Replacing the long-range repulsion in a C₁₂H₁₀ hydrocarbon with one square and one hexagon by a short-range lower bound

The molecule is C₁₂H₁₀, with the SMILES C=CC1=CC(c2ccccc2)=C1. Its 12 carbons, numbered in that order, have one π orbital each, and the 13 bonds are 1–2–…–11, 3–12, 5–12 and 6–11. The Hamiltonian is H = −Σ tᵢⱼhᵢⱼ + U Σ nᵢ↑nᵢ↓ + Σ Vᵢⱼ(nᵢ − 1)(nⱼ − 1), where hᵢⱼ = Σσ (c†ᵢσ cⱼσ + h.c.) hops along a bond. The hopping tᵢⱼ is 2.6 eV on 1–2, 2.2 eV on 2–3 and 5–6, and 2.4 eV on the other bonds, with U = 11.26 eV. The geometry is idealized as flat, with bonds of 1.4 Å, regular rings, radial bonds from the rings and 120° angles in the chains; 1–2–3–12 and 4–5–6–11 are trans. The last sum has each pair of atoms once. At r Å apart, Vᵢⱼ is Ohno's form U/√(1 + (Ur/14.4)²) rounded to 0.01 eV, which at the shortest distances gives 7.59 eV at 1.40 Å, 6.11 eV at 1.98 Å and 5.25 eV at 2.425 Å.

E₀ is the lowest energy of this finite Pariser–Parr–Pople model with 12 π electrons. How much of the repulsion can a short-range model keep, while staying below it as an operator?

Bounds are rounded outwards (lower ones down, upper ones up), and the uniform repulsion W is rounded down. Errors come from the printed numbers.

Up to one-body terms the repulsion is ½Σᵢⱼ Vᵢⱼnᵢnⱼ, with Vᵢᵢ = U. Some of its rows are:
atom 1: 11.26, 7.59, 5.25, 4.30, 3.24, 2.50, 2.28, 1.87, 1.70, 1.79, 2.13, 3.60
atom 2: 7.59, 11.26, 7.59, 4.99, 3.98, 2.91, 2.50, 2.03, 1.87, 2.03, 2.50, 4.99
atom 3: 5.25, 7.59, 11.26, 7.59, 6.11, 3.98, 3.24, 2.50, 2.28, 2.50, 3.24, 7.59
atom 4: 4.30, 4.99, 7.59, 11.26, 7.59, 4.99, 4.30, 3.08, 2.65, 2.79, 3.60, 6.11
atom 5: 3.24, 3.98, 6.11, 7.59, 11.26, 7.59, 5.25, 3.67, 3.28, 3.67, 5.25, 7.59
atom 6: 2.50, 2.91, 3.98, 4.99, 7.59, 11.26, 7.59, 5.25, 4.68, 5.25, 7.59, 4.99

Put xᵢ = nᵢ − 1, so that Σxᵢ = 0; all eigenvalues below are on such neutral vectors. If V − W is positive semidefinite on them, dropping ½x·(V − W)x can only lower the energy. This is Onsager's argument, and it leaves the repulsion W and a one-body potential. The simpler model's ground state, tried in the full H, also gives an upper bound. A uniform on-site W can be as large as V's least eigenvalue, 1.661 eV, whose charge pattern is (0.06, −0.12, 0.28, −0.28, 0.45, −0.51, 0.30, −0.20, 0.19, −0.20, 0.30, −0.27). With W = 1.66 eV, the dropped term's mean in H's numerical ground state is spread over V's eigenvectors as follows.

eigenvalue v | ⟨x²⟩ along it | ½(v − 1.66)⟨x²⟩
1.661 | 0.6947 | 0.0003
1.987 | 0.6650 | 0.109
2.469 | 0.5527 | 0.224
3.058 | 0.5414 | 0.378
3.330 | 0.5034 | 0.420
4.408 | 0.3859 | 0.530
5.147 | 0.2969 | 0.518
7.617 | 0.2062 | 0.614
9.051 | 0.2115 | 0.782
12.697 | 0.1139 | 0.629
23.340 | 0.0297 | 0.322

A small semidefinite program then chooses, for each of three ranges, a W that is positive semidefinite on neutral vectors and makes that mean nearly least, and V − W ⪰ 0 is checked exactly after rounding. The longest-ranged W is not shown. The table has each entry where some W isn't 0.

atom or pair | V | W on-site | W up to one bond
1 | 11.26 | 5.34 | 7.34
2 | 11.26 | 1.07 | 6.03
3 | 11.26 | 1.43 | 2.84
4 | 11.26 | 1.18 | 4.36
5 | 11.26 | 1.94 | 4.08
6 | 11.26 | 0.01 | 3.10
7 | 11.26 | 3.15 | 4.57
8 | 11.26 | 0.84 | 4.77
9 | 11.26 | 2.91 | 4.21
10 | 11.26 | 0.90 | 5.32
11 | 11.26 | 3.03 | 4.16
12 | 11.26 | 1.93 | 3.87
1–2 | 7.59 | 0 | 3.28
2–3 | 7.59 | 0 | 1.28
3–4 | 7.59 | 0 | 0.52
3–12 | 7.59 | 0 | 0.41
4–5 | 7.59 | 0 | 1.23
5–6 | 7.59 | 0 | 0.99
5–12 | 7.59 | 0 | 1.21
6–7 | 7.59 | 0 | 0.92
6–11 | 7.59 | 0 | 0.83
7–8 | 7.59 | 0 | 1.75
8–9 | 7.59 | 0 | 1.30
9–10 | 7.59 | 0 | 1.60
10–11 | 7.59 | 0 | 1.74

Each interacting model's energy is certified by Barta's inequality in Lieb's cone of spin-reflection-positive states, in about 8.7 s. The best determinant found, which breaks spin symmetry with |n↑ − n↓| up to 0.65, gives −24.984 eV, which is 1.448 eV above the last row's upper bound. Errors are measured from that bound, as shares of this correlation energy.

W | largest eigenvalue of V − W | dropped term's mean in H's state | Σ⟨nᵢ↑nᵢ↓⟩ in the simpler model | E₀ ≥ | E₀ ≤ | lower bound's error
none (Hartree) | 23.34 | 8.013 | degenerate | −36.170 | – | 673%
uniform on-site | 21.68 | 4.526 | 2.51 | −31.754 | −25.377 | 368%
on-site | 21.40 | 3.921 | 2.43 | −31.096 | −25.437 | 322%
up to one bond | 16.04 | 1.502 | 2.23 | −28.068 | −26.265 | 113%
up to two bonds | 10.99 | 0.589 | 2.16 | −27.059 | −26.389 | 43%
all of V | 0.00 | 0.000 | 2.10 | −26.433 | −26.432 | –

Cutting V off in the fluctuations x, while keeping the one-body potential, isn't safe. Taking U alone or U and the bonds' Vᵢⱼ as W leaves least eigenvalues of −9.60 and −11.43 eV in V − W, and gives energies of about −15.485 and −41.825 eV, the first of which is above E₀.